Three charges, L = 1 with even parity: from a local energy fitted at a few configurations to a proof

Particles 1, 2 and 3 move with masses 1, 1 and 1 and charges −1, −1 and 4, and their centre of mass is at rest. The distances of 1 and 2 from 3 are a and b, and from each other u. Throughout, ∇² stands for Σ∇ᵢ²/mᵢ and ∇f·∇g for Σ∇ᵢf·∇ᵢg/mᵢ, summed over the moving particles. E is the lowest level with orbital angular momentum 1 and even parity. In units with ħ = 1, in which the Coulomb energy of unit charges at unit distance is 1,
  H = −∇²/2 + V, with V = −4/a − 4/b + 1/u.
A large variational calculation gives E ≈ −1.75237 (computed), and the continuum for this symmetry starts at −1 (the symmetry rules out s orbitals). The task is to prove a lower bound without a basis set.

Use Hylleraas's coordinates s = a + b, t = a − b and u. Let p = ab, and let c = (a² + b² − u²)/(2ab) be the cosine of the angle at 3. So V = 1/u − 4s/p, and the configurations are |t| ≤ u ≤ s. The Cartesian coordinates x₁, y₁, x₂, y₂ are measured from 3. The lowest state with angular momentum 0 about the z axis is unique and has no nodes beyond those that its symmetry forces, so it is χ times a function of s, t and u that is even in t, where χ = x₁y₂ − y₁x₂. As ∇²χ = 0, ∇²(χf) = χΔf, where Δf = ∇²f + 2∇χ·∇f/χ. Then
  |∇s|² = 4 + 2c, |∇t|² = 4 − 2c, |∇u|² = 2, ∇s·∇t = 0, ∇s·∇u = s(1 − c)/u, ∇t·∇u = t(1 + c)/u, Δs = 8s/p, Δt = −8t/p, Δu = 8/u.

The local energy of φ = χ exp(−S) is
  W = Hφ/φ = V + ΔS/2 − |∇S|²/2.
For any state ψ of this form, integration by parts gives ⟨ψ|H − W|ψ⟩ = ∫|∇ψ − ψ∇φ/φ|²/2 ≥ 0, so E ≥ inf W (Barta's inequality). Here S must be finite inside the region. It may have cusps, but no kink across a surface, which would add a delta function to W. It is easy to choose the coefficients that maximize the lowest W on a sample of configurations, but that proves nothing, since the optimum tends to push W down wherever it is not sampled. So minimize W numerically to find a counterexample, a simple configuration where W is lower, add it to the sample, and optimize again. The coefficients are rounded one at a time, optimizing the rest again. Rounding can lower W a little. The final bound is a round number just below inf W, and its gap to E comes from the printed numbers. Where W can diverge, the constraint is that its leading coefficient is not negative. Limits are for ε → 0⁺.

Take S = αs + βu + γ(ln(10 + a) + ln(10 + b)) + δt²/u, for which
  ∂S/∂s = α + γ/(2(10 + a)) + γ/(2(10 + b)),
  ∂S/∂t = 2δt/u + γ/(2(10 + a)) − γ/(2(10 + b)),
  ∂S/∂u = β − δt²/u²,
  ΔS = −4δt²(1 + c)/u³ − 4δt²/u³ + 8(β + δ)/u + 8αs/p − 16δt²/(up) − 4δc/u + 8γ/(a(10 + a)) − 2γ/(10 + a)² + 8γ/(b(10 + b)) − 2γ/(10 + b)².
The last two terms of S were picked by scanning about 60 simple ones, with constants sized from the variational wave function. That scan already optimized S over all configurations, and proved E ≥ −1.881 with
  S = 0.5s + 0.28u + 4(ln(10 + a) + ln(10 + b)) − 0.063t²/u.
Here the coefficients are found again from a sample, and the known optimum's gap to E sets how finely to round, and when to stop.

Begin with a sample of typical configurations, drawn at random from the variational wave function and moved to the nearest points of a coarse grid:
  s = 6, t = 2, u = 4 (76° apart as seen from 3): W = −9α²/4 − 9αβ/8 − 39αγ/112 + 9αδ/32 − β² − βγ/12 − βδ/8 − 191γ²/14112 + γδ/24 − 53δ²/32 + 3α + β + 1595γ/7056 − 13δ/32 − 11/4
  s = 4, t = 0, u = 4 (in line on opposite sides of 3): W ≈ −3.75 + 4α + β + 0.319γ + 1.5δ − (α + β + 0.0833γ)²
  s = 4.4, t = 0.4, u = 2.4 (65° apart as seen from 3): W ≈ −3.25 + 3.667α + 1.667β + 0.2876γ + 1.152δ − (1.555α + 0.344β + 0.1275γ − 0.009555δ)² − (0.939β − 0.000169γ + 0.01583δ)² − (0.001683γ − 0.4173δ)²
  s = 4.8, t = 0.4, u = 4.4 (133° apart as seen from 3): W ≈ −3.129 + 3.357α + 0.9091β + 0.2581γ + 1.162δ − (1.15α + 0.7963β + 0.09274γ − 0.006581δ)² − (0.6049β − 0.00003145γ − 0.0006045δ)² − (0.002129γ − 0.2975δ)²
  s = 10.4, t = 6, u = 6.4 (30° apart as seen from 3): W ≈ −2.15 + 2.306α + 0.625β + 0.1661γ − 2.925δ − (1.692α + 0.06602β + 0.1158γ − 0.05802δ)² − (0.9978β − 0.01182γ + 0.7636δ)² − (0.00824γ − 1.143δ)²

Round 1. The best coefficients for the sample are about δ = −0.041, γ = −1.3, β = 0.25 and α = 0.767, and the lowest W in it is then −1.736. That is above the computed E, so W must be lower somewhere else.
A counterexample is s = 2ε, t = ε, u = 2ε (both at 3, in line on opposite sides of 3), where
  εW → 32α/3 + 2β + 16γ/15 − 31δ/12 − 61/6.
With these coefficients that is −2.8, so W → −∞. Add it to the sample.

Round 2. The best coefficients for the sample are about δ = 0.033, γ = 10, β = 0.21 and α = −0.078, and the lowest W in it is then −1.813.
A counterexample is s = 5 + ε, t = 5, u = 5 (particle 2 at 3, in line on the same side of 3), where
  εW → 8α + 4γ/5 − 16δ − 8.
With these coefficients that is −1.2, so W → −∞. Add it to the sample.

Round 3. The best coefficients for the sample are about δ = −0.06, γ = 5.9, β = 0.31 and α = 0.291, and the lowest W in it is then −1.844.
A counterexample is s = ε, t = 0, u = ε (both at 3, in line on opposite sides of 3), where
  εW → 16α + 4β + 8γ/5 + 6δ − 15.
With these coefficients that is −0.024, so W → −∞. Add it to the sample.

Round 4. The best coefficients for the sample are about δ = −0.059, γ = 5.9, β = 0.31 and α = 0.293, and the lowest W in it is then −1.843.
A counterexample is s = 4.2, t = 4, u = 4 (in line on the same side of 3), where
  W ≈ −40.726 + 40.976α + β + 4.0148γ − 79.049δ − (1.7321α + 0.14717γ)² − (β − 0.014044γ + δ)².
With these coefficients that is −1.980. Add it to the sample.

Round 5. The best coefficients for the sample are about δ = −0.062, γ = 6.2, β = 0.32 and α = 0.261, and the lowest W in it is then −1.846.
A counterexample is s = 0.2, t = 0, u = 0.2 (in line on opposite sides of 3), where
  W ≈ −75 + 80α + 20β + 7.9012γ + 30δ − (α + β + 0.09901γ)².
With these coefficients that is −2.020. Add it to the sample.

Round 6. The best coefficients for the sample are about δ = −0.061, γ = 6.3, β = 0.32 and α = 0.253, and the lowest W in it is then −1.846.
A counterexample is s = 3.5, t = 2, u = 3 (102° apart as seen from 3), where
  W ≈ −6.455 + 6.788α + 1.333β + 0.5954γ − 4.227δ − (1.337α + 0.5288β + 0.1146γ − 0.235δ)² − (0.8487β − 0.002258γ + 0.03535δ)² − (0.01061γ − 1.94δ)².
With these coefficients that is −1.949. Add it to the sample.

Round 7. The best coefficients for the sample are about δ = −0.057, γ = 4.6, β = 0.27 and α = 0.432, and the lowest W in it is then −1.849.
A counterexample is s = 6, t = 5, u = 5 (in line on the same side of 3), where
  W ≈ −8.527 + 8.727α + 0.8β + 0.7956γ − 15.35δ − (1.732α + 0.1384γ)² − (β − 0.01536γ + δ)².
With these coefficients that is −1.944. Add it to the sample.

Round 8. The best coefficients for the sample are about δ = −0.063, γ = 4.8, β = 0.29 and α = 0.41, and the lowest W in it is then −1.853.
A counterexample is s = 3.33, t = 0, u = 2.15 (80° apart as seen from 3), where
  W ≈ −4.34 + 4.8α + 1.86β + 0.397γ + 1.71δ − (1.47α + 0.439β + 0.126γ)² − (0.899β)².
With these coefficients that is −1.885. Add it to the sample.

Round 9. The best coefficients for the sample are about δ = −0.063, γ = 3.8, β = 0.26 and α = 0.52, and the lowest W in it is then −1.863.
No configuration is much lower now. With S = 0.52s + 0.26u + 3.8(ln(10 + a) + ln(10 + b)) − 0.063t²/u, the inequality W ≥ −1.883, with its denominators cleared, was verified rigorously for all configurations by Bernstein subdivision. That proves E ≥ −1.883, which leaves a gap of 0.13 to the computed E. This bound is worse than the −1.881 that the scan had already proved. Without rounding, the lowest W in the sample could reach −1.859 (computed). So no coefficients can give more than about that, and the rest of the gap needs more terms.